Choosing moments to bound the energy of an acyclic C₁₂H₁₄ non-Kekulé diradical in the Hubbard model

The molecule is C₁₂H₁₄, with the SMILES [CH2]C(=C)C=CC(=C)C([CH2])=CC=C. Its 12 carbons, numbered in that order, have one π orbital each, and the 11 bonds are 1–2–3, 4–5–6–7, 8–9, 10–11–12, 2–4, 6–8 and 8–10. The Hamiltonian is H = −t Σ hᵢⱼ + U Σ nᵢ↑nᵢ↓, where hᵢⱼ = Σσ (c†ᵢσ cⱼσ + h.c.) hops along a bond. Here t = 1 and U = 2, so energies are in units of t.

E₀ is the lowest energy of this finite lattice model with 12 π electrons. Which of 12 families of constraints raise a lower bound on it most cheaply?

Bounds are rounded outwards (lower ones down, upper ones up). Unless stated otherwise, gaps and percentages come from the printed numbers.

The Hückel levels are ±2.1474, ±1.8199, ±1.4142, ±0.9186, ±0.4825 and 0 (twice), so 12 free electrons leave an open shell, with two in the two orbitals at 0, at a total of −13.57. With the interaction, the best determinant found, with Sᶻ = 1, gives E₀ ≤ −8.305, and a Lanczos vector of spin 1 over 853,776 determinants gives E₀ ≤ −8.986. Their difference, 0.681, serves as the correlation energy.

A ground state makes the matrix ⟨A†B⟩ positive semidefinite for A, B in any list of operators, and has ⟨A†(Σnᵢ − 12)⟩ = 0, so the least ⟨H⟩ under these conditions is a lower bound. The first list has 1, cᵢσ, nᵢ, nᵢ↑nᵢ↓, cᵢ↑cᵢ↓, the spins Sᵢ and their adjoints. Averaging over spin rotations, particle–hole conjugation and the symmetry (1↔3) leaves 265 unknown moments, and the bound is −13.566, which up to rounding is no better than dropping the interaction. No state has the optimal moments found. They make atom 2 empty, single and double with probabilities p₀ = 0.000, p₁ = 1.000 and p₂ = 0.000, for which Cauchy–Schwarz limits √(⟨h₁₂⟩² + ⟨h₂₃⟩² + ⟨h₂₄⟩²) to √(8p₁)(√p₀ + √p₂) = 0.00, yet they have √(1.290² + 1.290² + 0.811²) = 2.00.

At atom 2 the equations of motion are
  [c₂↑, H] = −c₁↑ − c₃↑ − c₄↑ + 2n₂↓c₂↑,
  [n₂↓c₂↑, H] = 2n₂↓c₂↑ − (n₂↓c₁↑ − S⁻₂c₁↓ + c†₁↓c₂↑c₂↓) − (n₂↓c₃↑ − S⁻₂c₃↓ + c†₃↓c₂↑c₂↓) − (n₂↓c₄↑ − S⁻₂c₄↓ + c†₄↓c₂↑c₂↓).
They suggest some of these 12 candidates, each taken together with adjoints, spin-rotated images and i ↔ j:
- Hubbard operators: nᵢ↓cᵢ↑ on the 12 atoms
- hops: Σσ c†ᵢσ cⱼσ on the 11 bonds
- triplet pairs: cᵢ↑cⱼ↑ on the 11 bonds
- spin-dressed electrons: Sᶻᵢcⱼ↑ + S⁻ᵢcⱼ↓ on the 11 bonds
- charge-dressed electrons: nᵢcⱼ↑ on the 11 bonds
- pair-dressed holes: c†ⱼ↓cᵢ↑cᵢ↓ on the 11 bonds
- spin twists: Sᵢ×Sⱼ on the 11 bonds
- spin-dressed Hubbard operators: Sᶻᵢ(nⱼ↓ − ½)cⱼ↑ + S⁻ᵢ(nⱼ↑ − ½)cⱼ↓ on the 11 bonds
- distant charge dressings: nᵢcₖ↑ on the 13 pairs i, k two bonds apart
- distant pairs: cᵢσ cₖσ′ on the 13 pairs i, k two bonds apart
- three-site density matrices: ρ ⪰ 0 on the 13 connected triples
- four-site density matrices: ρ ⪰ 0 on the 15 connected sets of four

Each round tries every candidate left. The table gives the share of the remaining gap that it closes, and in brackets the moments that it adds. Of those that close at least 2% and a third of the round's largest share, the best per added moment is kept. A row ends when its family is kept, and too large means over 3500 moments. We stop after six rounds. Figures for sets whose bounds aren't printed use unrounded values.

candidate | round 1 | round 2 | round 3 | round 4 | round 5 | round 6
Hubbard operators | 85% (81)
hops | 45% (183) | 0% (183) | 0% (183) | 13% (136)
triplet pairs | 0% (46) | 0% (46) | 0% (46) | 0% (34) | 0% (34) | 0% (34)
spin-dressed electrons | 0% (181) | 60% (262)
charge-dressed electrons | 59% (181) | 17% (262) | 12% (398) | 20% (340) | 11% (340) | 6% (476)
pair-dressed holes | 52% (160) | 10% (251) | 5% (410) | 23% (340) | 16% (340) | 9% (476)
spin twists | 0% (46) | 0% (46) | 7% (46) | 0% (34) | 0% (34) | 0% (34)
spin-dressed Hubbard operators | 0% (204) | 20% (262) | 20% (387) | 28% (340) | 19% (340)
distant charge dressings | 0% (222) | 11% (324) | 6% (512) | 5% (466) | 6% (466) | 5% (609)
distant pairs | 0% (257) | 0% (234) | 14% (234) | 0% (222) | 0% (211) | 0% (211)
three-site density matrices | 71% (429) | 33% (396) | 38% (338)
four-site density matrices | too large | too large | too large | too large | too large | too large

round | added | moments | largest block | seconds for the kept set | E₀ ≥ | gap/correlation energy
1 | Hubbard operators | 346 | 22 | 0.1 | −9.666 | 100%
2 | spin-dressed electrons | 608 | 42 | 0.3 | −9.257 | 40%
3 | three-site density matrices | 946 | 42 | 1.6 | −9.154 | 25%
4 | hops | 1082 | 42 | 1.5 | −9.133 | 22%
5 | spin-dressed Hubbard operators | 1422 | 62 | 3.4 | −9.105 | 17%
6 | pair-dressed holes | 1898 | 82 | 5.0 | −9.094 | 16%

The spin-dressed electrons work together with the Hubbard operators: they raise the bound by under 0.001 in round 1, but by 0.409 in round 2. Once the Hubbard operators are in, the gain from three-site density matrices falls from 3.231 to 0.223. Leaving one family out of the final set multiplies its gap by 1.78 (Hubbard operators), 2.4 (spin-dressed electrons), 1.83 (three-site density matrices), 1.01 (hops), 1.15 (spin-dressed Hubbard operators) and 1.10 (pair-dressed holes).

Here are some uncertified moments of the optima found, beside the symmetry-averaged trial state's. Spin correlations are left out where the energy needn't fix them yet.

moment | round 1 | round 2 | round 6 | trial state
⟨n₁↑n₁↓⟩ | 0.072 | 0.091 | 0.101 | 0.105
⟨n₂↑n₂↓⟩ | 0.175 | 0.177 | 0.185 | 0.186
⟨n₄↑n₄↓⟩ | 0.134 | 0.153 | 0.162 | 0.165
⟨n₅↑n₅↓⟩ | 0.141 | 0.155 | 0.164 | 0.167
⟨n₆↑n₆↓⟩ | 0.163 | 0.178 | 0.182 | 0.182
⟨h₁₂⟩ | 1.194 | 1.168 | 1.174 | 1.190
⟨h₂₄⟩ | 0.859 | 0.852 | 0.840 | 0.782
⟨h₄₅⟩ | 1.403 | 1.455 | 1.475 | 1.517
⟨h₅₆⟩ | 0.929 | 0.881 | 0.880 | 0.828
⟨h₆₇⟩ | 1.388 | 1.446 | 1.444 | 1.495
⟨S₁·S₂⟩ | – | −0.281 | −0.253 | −0.256
⟨S₂·S₄⟩ | – | −0.160 | −0.123 | −0.095
⟨S₄·S₅⟩ | – | −0.380 | −0.364 | −0.375
⟨S₅·S₆⟩ | – | −0.166 | −0.130 | −0.108

The mean occupations per one-electron orbital, each rounded on its own, are:

level | round 1 | round 2 | round 6 | trial state
−2.1474 | 1.974 | 1.958 | 1.960 | 1.956
−1.8199 | 1.964 | 1.945 | 1.949 | 1.944
−1.4142 | 1.943 | 1.933 | 1.932 | 1.928
−0.9186 | 1.878 | 1.891 | 1.893 | 1.889
−0.4825 | 1.694 | 1.782 | 1.787 | 1.823
0.0000 | 1.000 | 1.000 | 1.000 | 1.000
0.4825 | 0.306 | 0.218 | 0.213 | 0.177
0.9186 | 0.122 | 0.109 | 0.107 | 0.111
1.4142 | 0.057 | 0.067 | 0.068 | 0.072
1.8199 | 0.036 | 0.055 | 0.051 | 0.056
2.1474 | 0.026 | 0.042 | 0.040 | 0.044

With the multipliers checked in interval arithmetic, the families kept give −9.094 ≤ E₀ ≤ −8.986. For other values of U, here is the bracket with the first list and Hubbard operators, and the share of it that one more family closes. Families that would need 1800 moments or more in the original model are left out.

U | 1 | 4 | 8 | 16
E₀ ≤ | −11.027 | −6.182 | −3.550 | −1.851
E₀ ≥ | −11.361 | −7.292 | −4.693 | −2.621
hops | 0% | 0% | 0% | 0%
triplet pairs | 0% | 0% | 0% | 0%
spin-dressed electrons | 62% | 57% | 58% | 60%
charge-dressed electrons | 15% | 19% | 20% | 17%
pair-dressed holes | 12% | 8% | 5% | 2%
spin twists | 0% | 0% | 0% | 0%
spin-dressed Hubbard operators | 15% | 29% | 52% | 63%
distant charge dressings | 19% | 5% | 2% | 0.3%
distant pairs | 0% | 0% | 0% | 0%
three-site density matrices | 38% | 34% | 41% | 48%